Two-sided bounds on the three lowest triplet M = 0⁻ levels of charges −1, −1, +6 with masses 1, 1, ∞ in a plane

Particles 1, 2 and 3 have charges −1, −1, +6 and masses 1, 1, ∞, and move in a continuous plane, with 1/r potentials. The first two are identical, with spin ½. With ħ = 1,
H = p₁²/2 + p₂²/2 − 6/r₁ − 6/r₂ + 1/r₁₂,
where r₁ and r₂ are measured from particle 3.
The triplet M = 0⁻ sector has angular momentum 0, odd parity under reflection and antisymmetry in the positions of 1 and 2. It has no s orbitals, so its continuum starts at E∞ = −8, the 2p energy of the pair (1, 3). Enclose its lowest levels E₁ ≤ E₂ ≤ E₃, relative to the binding energies Bₖ = E∞ − Eₖ.

Bounds and the final ranges are rounded outwards (lower ends down, upper ends up). Gaps, shortfalls and percentages in the text come from the printed numbers, unless stated otherwise.

Dropping the repulsion. Removing the positive term 1/r₁₂ lowers every level and leaves the hydrogenic energies −18/(n₁ − ½)² − 18/(n₂ − ½)², of which those with both particles above 2p lie in the continuum. So E₁ ≥ −16.000 (2p²), E₂ ≥ −10.880 (2p3p), E₃ ≥ −9.470 (2p4p) and E₄ ≥ −8.889 (2p5p). These products are antisymmetrized and coupled to M = 0⁻. The radial functions begin 2p ∝ r exp(−4r), 3p ∝ r(1 − 1.6r) exp(−2.4r), 4p ∝ r(1 − (16/7)r + 0.980r²) exp(−(12/7)r) and 5p ∝ r(1 − (8/3)r + (16/9)r² − 0.316r³) exp(−(4/3)r).

Bazley's projection. Part of the repulsion can be put back: summed over the lowest j of these states, Cauchy–Schwarz gives 1/r₁₂ ≥ Σ |m⟩(D⁻¹)ₘₙ⟨n| with Dₘₙ = ⟨m|r₁₂|n⟩. For 2p², 2p3p, 2p4p and 2p5p,
D ≈ [0.725, −0.205, −0.0834, −0.0495; −0.205, 1.58, −0.440, −0.181; −0.0834, −0.440, 3.05, −0.823; −0.0495, −0.181, −0.823, 5.03],
D⁻¹ ≈ [1.45, 0.215, 0.0801, 0.0351; 0.215, 0.699, 0.119, 0.0468; 0.0801, 0.119, 0.365, 0.0648; 0.0351, 0.0468, 0.0648, 0.211],
whose diagonal keeps 84%, 82%, 81% and 76% of their mean repulsions 1.72, 0.857, 0.450 and 0.277. Adding such a matrix, unrounded, to the j energies and diagonalizing gives the bounds below, for some of the j tried. States left out keep their energies, and are named in brackets where they set a bound.
j | up to | E₁ ≥ | E₂ ≥ | E₃ ≥ | E₄ ≥
1 | 2p² | −14.621 | −10.880 (2p3p) | −9.470 (2p4p) | −8.889 (2p5p)
2 | 2p3p | −14.576 | −10.215 | −9.470 (2p4p) | −8.889 (2p5p)
3 | 2p4p | −14.565 | −10.192 | −9.113 | −8.889 (2p5p)
4 | 2p5p | −14.560 | −10.185 | −9.101 | −8.665
5 | 2p6p | −14.558 | −10.182 | −9.098 | −8.660
9 | 2p10p | −14.554 | −10.178 | −9.093 | −8.655

Temple and Lehmann. Take the bound on E₄ as ρ = −8.655. No level lies between E₃ and ρ, so (H − E₃)(H + 8.655) ≥ 0. Any ψ with ⟨H⟩ < −8.655 and variance σ² then gives E₃ ≥ ⟨H⟩ − σ²/(−8.655 − ⟨H⟩). Temple's bound uses the third Rayleigh–Ritz function, and Lehmann's the function that maximizes the right-hand side, among
ψ = AP(Ω) exp(−4r₁ − 1.9r₂) + AP(Ω − 2) exp(−4.6r₁ − 4.6r₂) − (1 ↔ 2),
where A = x₁y₂ − y₁x₂, and each P(n) is any polynomial of degree n in r₁, r₂, r₁₂ (absent for n < 0). For φ = A exp(−4r₁ − 1.9r₂), with θᵢ the angle at particle i,
Hφ/φ ≈ −9.805 − 3.15/r₂ + 1/r₁₂,
[H, r₁₂]φ/φ ≈ −3/r₁₂ + 4 cos θ₁ + 1.9 cos θ₂,
so a factor 1 + (1/3)r₁₂ cancels φ's pole at r₁₂ = 0. The table gives the Ritz upper bound, that function's variance, the two lower bounds, and the gap from Lehmann to Ritz.
Ω | terms | Ritz | σ² | Temple | Lehmann | gap/B₃ | seconds
1 | 4 | −3.7 | 49.2 | – | – | – | 0.06
2 | 11 | −8.909 | 1.31 | −14.1 | −10.1 | 1.1 | 0.1
3 | 23 | −9.043 | 0.0890 | −9.28 | −9.069 | 0.025 | 0.2
4 | 42 | −9.05085 | 0.00641 | −9.068 | −9.0523 | 0.0014 | 0.3
5 | 69 | −9.05113 | 2.46e-4 | −9.05176 | −9.05126 | 1.2e-4 | 0.5
7 | 154 | −9.0511390 | 4.36e-6 | −9.051151 | −9.0511452 | 5.9e-6 | 2
9 | 290 | −9.05113909 | 6.33e-7 | −9.0511407 | −9.05113995 | 8.2e-7 | 6
Up to Ω = 1 the Ritz value exceeds −8.655, so no lower bound is given. At Ω = 3, by the unrounded values, Lehmann gives up about 0.0068 in ⟨H⟩ to cut σ² from 0.0890 to 0.0119. Interval arithmetic certifies −9.05113995 ≤ E₃ ≤ −9.05113909, and the upper bound gives the scale B₃ ≈ 1.051.

A certificate of 10 terms:
ψ = (1 − 2.06r₂ − 0.15r₁₂ + 1.02r₂² + 0.0304r₁₂² − 0.485r₂³ + 0.191r₂⁴) A exp(−4r₁ − 1.9r₂) + (0.418r₁₂ + 1.21r₂r₁₂ − 0.232r₁₂²) A exp(−4.6r₁ − 4.6r₂) − (1 ↔ 2)
has ⟨H⟩ ≈ −9.0495 and σ² ≈ 0.00532. Subtracting 0.00532/0.3945 gives E₃ ≥ −9.063, which is 0.011 B₃ short of the upper bound. Refitting without each term in turn, with unrounded coefficients, multiplies the shortfall by 36, 28, 2.6, 6.3, 1.6, 4.0, 16, 5.5, 2.1, 1.8.

What mattered for E₃. With the space at Ω = 5 restricted in one way at a time, the unrounded bounds lie this far from the unrounded Ritz value at Ω = 9, in units of B₃:
restriction | terms | Ritz above | Lehmann below
full space | 69 | 6.6e-6 | 1.1e-4
without exp(−4.6r₁ − 4.6r₂) | 56 | 6.3e-5 | 0.0016
no r₁₂ in P | 27 | 0.0012 | 0.049
even powers of r₁₂ in P | 42 | 1.6e-4 | 0.030
P linear in r₁₂ | 46 | 2.2e-5 | 0.0031
P quadratic in r₁₂ | 58 | 7.3e-6 | 3.0e-4
exact cusps for each exponential | 44 | 4.9e-5 | 5.7e-4

Level 2. The lower bound on E₃, rounded down, now serves as ρ = −9.06, with
ψ = AP(Ω) exp(−4r₁ − 2.6r₂) + AP(Ω − 2) exp(−6r₁ − 6r₂) − (1 ↔ 2). Its first term has Hφ/φ ≈ −11.38 − 2.1/r₂ + 1/r₁₂.
Ω | terms | Ritz | σ² | Temple | Lehmann | gap/B₂ | seconds
1 | 4 | −9.89 | 1.25 | −11.4 | −11.2 | 0.63 | 0.05
2 | 11 | −10.077 | 0.113 | −10.19 | −10.105 | 0.013 | 0.1
3 | 23 | −10.0834 | 0.00871 | −10.0920 | −10.0863 | 0.0014 | 0.2
4 | 42 | −10.08373 | 5.65e-4 | −10.08429 | −10.08412 | 1.9e-4 | 0.3
5 | 69 | −10.083742 | 7.99e-5 | −10.083821 | −10.083795 | 2.5e-5 | 0.5
7 | 154 | −10.0837434 | 2.37e-6 | −10.0837458 | −10.0837449 | 7.2e-7 | 2
9 | 290 | −10.08374347 | 2.40e-7 | −10.08374371 | −10.08374361 | 6.7e-8 | 6
At Ω = 2, by the unrounded values, Lehmann gives up about 0.0066 in ⟨H⟩ to cut σ² from 0.113 to 0.0345. So −10.08374361 ≤ E₂ ≤ −10.08374347, and the upper bound gives the scale B₂ ≈ 2.084.

A certificate of 9 terms:
ψ = (1 + 0.54r₁₂ − 2r₂² − 0.19r₁² − r₂r₁₂ + 0.28r₂²r₁₂ − 0.18r₂⁴) A exp(−4r₁ − 2.6r₂) + (0.94 + 3.7r₂) A exp(−6r₁ − 6r₂) − (1 ↔ 2)
has ⟨H⟩ ≈ −10.0830 and σ² ≈ 0.0153. Subtracting 0.0153/1.023 gives E₂ ≥ −10.098, which is 0.0068 B₂ short of the upper bound. Refitted without each term in turn, the shortfall grows by factors of 21, 6.4, 12, 1.6, 3.5, 1.6, 1.8, 16, 4.2.

Lehmann's bound on E₂ at Ω = 5, with other proved values of ρ, each rounded down, and its shortfall from the upper bound −10.08374347:
level that ρ bounds, and how | ρ | E₂ ≥ | shortfall/B₂
E₃, no repulsion | −9.47 | −10.083829 | 4.1e-5
E₃, Bazley, j = 9 | −9.093 | −10.083796 | 2.5e-5
E₃, as above | −9.06 | −10.083795 | 2.5e-5
Lehmann's method can also skip a level. Bazley gives E₄ ≥ −8.66, and if (H − E)(H + 8.66) is negative on a two-dimensional space, then two levels lie in between, so E₂ > E. At Ω = 5 that gives E₂ ≥ −10.083780, and cuts the shortfall from 2.5e-5 to 1.8e-5 B₂.
Taking E∞ for ρ, as if no level lay between, would return −9.0, which exceeds the upper bound and is false.

Level 1. The lower bound on E₂, rounded down, now serves as ρ = −10.09, with
ψ = AP(Ω) exp(−4r₁ − 4r₂) + AP(Ω − 2) exp(−8.8r₁ − 8.8r₂) − (1 ↔ 2). Its first term has Hφ/φ ≈ −16 + 1/r₁₂.
Ω | terms | Ritz | σ² | Temple | Lehmann | gap/B₁ | seconds
0 | 1 | −14.28 | 1.05 | −14.54 | −14.54 | 0.041 | 0.01
1 | 3 | −14.3468 | 0.143 | −14.381 | −14.367 | 0.0032 | 0.01
2 | 8 | −14.35127 | 0.0125 | −14.3543 | −14.3535 | 3.5e-4 | 0.03
3 | 16 | −14.351397 | 0.00275 | −14.35205 | −14.35186 | 7.3e-5 | 0.07
4 | 29 | −14.351421 | 6.05e-4 | −14.35157 | −14.351518 | 1.5e-5 | 0.2
6 | 72 | −14.3514256 | 9.46e-6 | −14.3514279 | −14.3514273 | 2.7e-7 | 0.5
So −14.3514273 ≤ E₁ ≤ −14.3514256, and the upper bound gives the scale B₁ ≈ 6.351.

A certificate of 8 terms:
ψ = (1 + 0.3r₁₂ + 0.49r₂² − 0.038r₁r₂ − 0.14r₁₂² − 0.31r₁r₂² + 0.17r₁r₂r₁₂ + 0.025r₁₂³) A exp(−4r₁ − 4r₂) − (1 ↔ 2)
has ⟨H⟩ ≈ −14.35109 and σ² ≈ 0.00602. Subtracting 0.00602/4.26109 gives E₁ ≥ −14.3526, which is 1.8e-4 B₁ short of the upper bound. Refitted without each term in turn, the shortfall grows by factors of 840, 35, 12, 1.1, 3.7, 2.9, 3.1, 1.3.

Where the slack in E₁ is. By quadrature, each range of the larger distance holds these shares of the Ritz function's probability and variance:
max(r₁, r₂) | probability at Ω = 4 | σ² at Ω = 2 | σ² at Ω = 4
below 0.2 | 0.4% | 10.9% | 3.0%
0.2 to 0.4 | 11.9% | 31.3% | 38.1%
0.4 to 0.8 | 59.0% | 32.1% | 45.4%
0.8 to 2 | 28.6% | 25.5% | 12.5%
above 2 | 0.1% | 0.2% | 1.0%

Bazley's slack. At j = 9, with an eigenvector of about 0.999 2p² − 0.050 2p3p − 0.015 2p4p − 0.0073 2p5p + …, the bound E₁ ≥ −14.554 falls short of the best upper bound by 0.032 B₁. By the unrounded bounds, adding the single state 3p² recovers 0.48% of the shortfall, 3d² 2.0% and 3p4p 0.12%. These gains needn't add, and these states together recover 3.2%.

What follows. Far out, the outer particle feels −5/r, so B = 12.5/ν² defines an effective quantum number ν. The last 3 columns show how far each lower bound falls short of the best upper one, divided by that level's scale.
k | Bₖ | ν | no repulsion | Bazley | Lehmann
1 | 6.3514256 to 6.3514273 | 1.402 to 1.403 | 0.26 | 0.032 | 2.7e-7
2 | 2.08374347 to 2.08374361 | 2.449 to 2.450 | 0.38 | 0.045 | 6.7e-8
3 | 1.05113909 to 1.05113995 | 3.448 to 3.449 | 0.40 | 0.040 | 8.2e-7